Casimir bounds for a Heisenberg magnet in a field on a star with five arms

Site i has spin sᵢ and spin vector Sᵢ (ħ = 1). Enclose the lowest eigenvalue E₀ of
  (a) H = 2S₁·S₂ + S₁·S₃ + 2S₁·S₄ + 3S₁·S₅ + 3S₁·S₆ − 6Σᵢ Sᵢᶻ, with all spins 1/2
  (b) H = S₁·S₂ + S₁·S₃ + S₁·S₄ + S₁·S₅ + S₁·S₆ − 2Σᵢ Sᵢᶻ, with all spins 1/2

Bounds are rounded outwards (lower ones down, upper ones up). Percentages come from the rounded numbers as printed.

(a) Giving each term its own lowest eigenvalue, E₀ ≥ −105/4. Larger blocks can do better, and the addition of angular momenta solves some of them.

If the spins of two groups of sites add up to p ≥ q, the scalar product of their spin vectors is at least −q(p + 1). Two groups of sites whose spins add up to p and q have, at total spin S, a scalar product of at least [S(S+1) − p(p+1) − q(q+1)]/2. When a block's field μ equals one of its allowed values of S, S(S+1)/2 − μS is least there. Allowing single bonds to take shares of the field, write H as the sum of the left sides in
  4(−S₂ᶻ) ≥ −2
  5(−S₃ᶻ) ≥ −5/2
  4(−S₄ᶻ) ≥ −2
  6(−S₅ᶻ) ≥ −3
  5(−S₆ᶻ) ≥ −5/2
  2[S₁·S₂ − (S₁ + S₂)ᶻ] ≥ 2[(2 − 2·(3/4))/2 − 1] = −3/2
  S₁·S₃ − (S₁ + S₃)ᶻ ≥ (2 − 2·(3/4))/2 − 1 = −3/4
  2[S₁·S₄ − (S₁ + S₄)ᶻ] ≥ −3/2
  3S₁·S₅ ≥ −3·(1/2)·(3/2) = −9/4
  2S₁·S₆ ≥ −2·(1/2)·(3/2) = −3/2
  S₁·S₆ − (S₁ + S₆)ᶻ ≥ −3/4
The shared terms add up: −4 − 2 = −6 for S₂ᶻ, S₄ᶻ; −5 − 1 = −6 for S₃ᶻ, S₆ᶻ; −2 − 1 − 2 − 1 = −6 for S₁ᶻ; 2 + 1 = 3 for S₁·S₆. So E₀ ≥ −81/4 = −20.25.

Allowing stars (a site with some of its neighbours), write H as the sum of the left sides in
  (1/2)(−S₂ᶻ) ≥ −1/4
  3(−S₃ᶻ) ≥ −3/2
  (1/2)(−S₄ᶻ) ≥ −1/4
  (2/3)S₁·(S₅ + S₆) ≥ −(2/3)·(1/2)·2 = −2/3
  (1/3)[S₁·(S₅ + S₆) − (3/2)(S₁ + S₅ + S₆)ᶻ] ≥ (1/3)[(15/4 − 3/4 − 2)/2 − 9/4] = −7/12
  S₁·(S₂ + S₄ + S₅ + S₆) − (5/2)(S₁ + S₂ + S₄ + S₅ + S₆)ᶻ ≥ (35/4 − 3/4 − 6)/2 − 25/4 = −21/4
  S₁·(S₂ + S₃ + S₄ + S₅ + S₆) − 3(S₁ + S₂ + S₃ + S₄ + S₅ + S₆)ᶻ ≥ (12 − 3/4 − 35/4)/2 − 9 = −31/4
Here −1/2 − 1·(5/2) − 1·3 = −6 for S₂ᶻ, S₄ᶻ; −3 − 1·3 = −6 for S₃ᶻ; 2/3 + 1/3 + 1 + 1 = 3 for S₁·S₅, S₁·S₆; −(1/3)·(3/2) − 1·(5/2) − 1·3 = −6 for S₁ᶻ, S₅ᶻ, S₆ᶻ; 1 + 1 = 2 for S₁·S₂, S₁·S₄. So E₀ ≥ −65/4 = −16.25.

For an upper bound, take the state with
  S₂ + S₅ + S₆ (spin 3/2) and S₁ coupled to spin 1 up, with scalar product −5/4 and ⟨S₁ᶻ⟩ = −1/4, ⟨S₂ᶻ⟩ = ⟨S₅ᶻ⟩ = ⟨S₆ᶻ⟩ = 5/12
  S₃ᶻ = S₄ᶻ = 1/2
In a group of sites at its largest spin p, Sᵢ acts as sᵢ/p times the group's spin, and an inner bond gives sᵢsⱼ. The moments follow from a rule: if spins p and q are coupled to total spin S with Sᶻ = S, the first has the mean z component [S(S+1) + p(p+1) − q(q+1)]/(2S + 2). A bond between separate factors of the state gives ⟨Sᵢᶻ⟩⟨Sⱼᶻ⟩. This gives ⟨H⟩ = 2·(−5/12) + (−1/4)·(1/2) + 2·(−1/4)·(1/2) + 3·(−5/12) + 3·(−5/12) − 6·2 = −377/24 ≤ −15.7083.

Hence −16.25 ≤ E₀ ≤ −15.7083, a gap of 3.4% of the trial energy's depth below the spectrum's mean (at 0). Numerically (uncertified) E₀ ≈ −15.9959, so the upper bound has 53% of the slack.

(b) Term by term, E₀ ≥ −39/4.

Allowing single bonds to take shares of the field, write H as the sum of the left sides in
  2(−S₂ᶻ) ≥ −1
  −S₃ᶻ ≥ −1/2
  −S₄ᶻ ≥ −1/2
  2(−S₅ᶻ) ≥ −1
  2(−S₆ᶻ) ≥ −1
  S₁·S₂ ≥ −(1/2)·(3/2) = −3/4
  S₁·S₃ − (S₁ + S₃)ᶻ ≥ −3/4
  S₁·S₄ − (S₁ + S₄)ᶻ ≥ −3/4
  S₁·S₅ ≥ −3/4
  S₁·S₆ ≥ −3/4
Here −1 − 1 = −2 for S₃ᶻ, S₄ᶻ, S₁ᶻ. So E₀ ≥ −31/4 = −7.75.

Allowing stars, write H as the sum of the left sides in
  (1/3)S₁·(S₂ + S₃ + S₄ + S₅ + S₆) ≥ −(1/3)·(1/2)·(7/2) = −7/12
  (2/3)[S₁·(S₂ + S₃ + S₄ + S₅ + S₆) − 3(S₁ + S₂ + S₃ + S₄ + S₅ + S₆)ᶻ] ≥ (2/3)[(12 − 3/4 − 35/4)/2 − 9] = −31/6
Here 1/3 + 2/3 = 1 for S₁·S₂, S₁·S₃, S₁·S₄, S₁·S₅, S₁·S₆; −(2/3)·3 = −2 for S₁ᶻ, S₂ᶻ, S₃ᶻ, S₄ᶻ, S₅ᶻ, S₆ᶻ. So E₀ ≥ −23/4 = −5.75.

For an upper bound, take the state with
  S₂ + S₃ + S₆ (spin 3/2) and S₁ coupled to spin 1 up, with scalar product −5/4 and ⟨S₁ᶻ⟩ = −1/4, ⟨S₂ᶻ⟩ = ⟨S₃ᶻ⟩ = ⟨S₆ᶻ⟩ = 5/12
  S₄ᶻ = S₅ᶻ = 1/2
This gives ⟨H⟩ = −5/12 − 5/12 + (−1/4)·(1/2) + (−1/4)·(1/2) − 5/12 − 2·2 = −11/2 = −5.5.

Hence −5.75 ≤ E₀ ≤ −5.5, a gap of 4.5% of the trial energy's depth below the spectrum's mean (at 0). Numerically E₀ ≈ −5.7500, so the upper bound has all of the slack.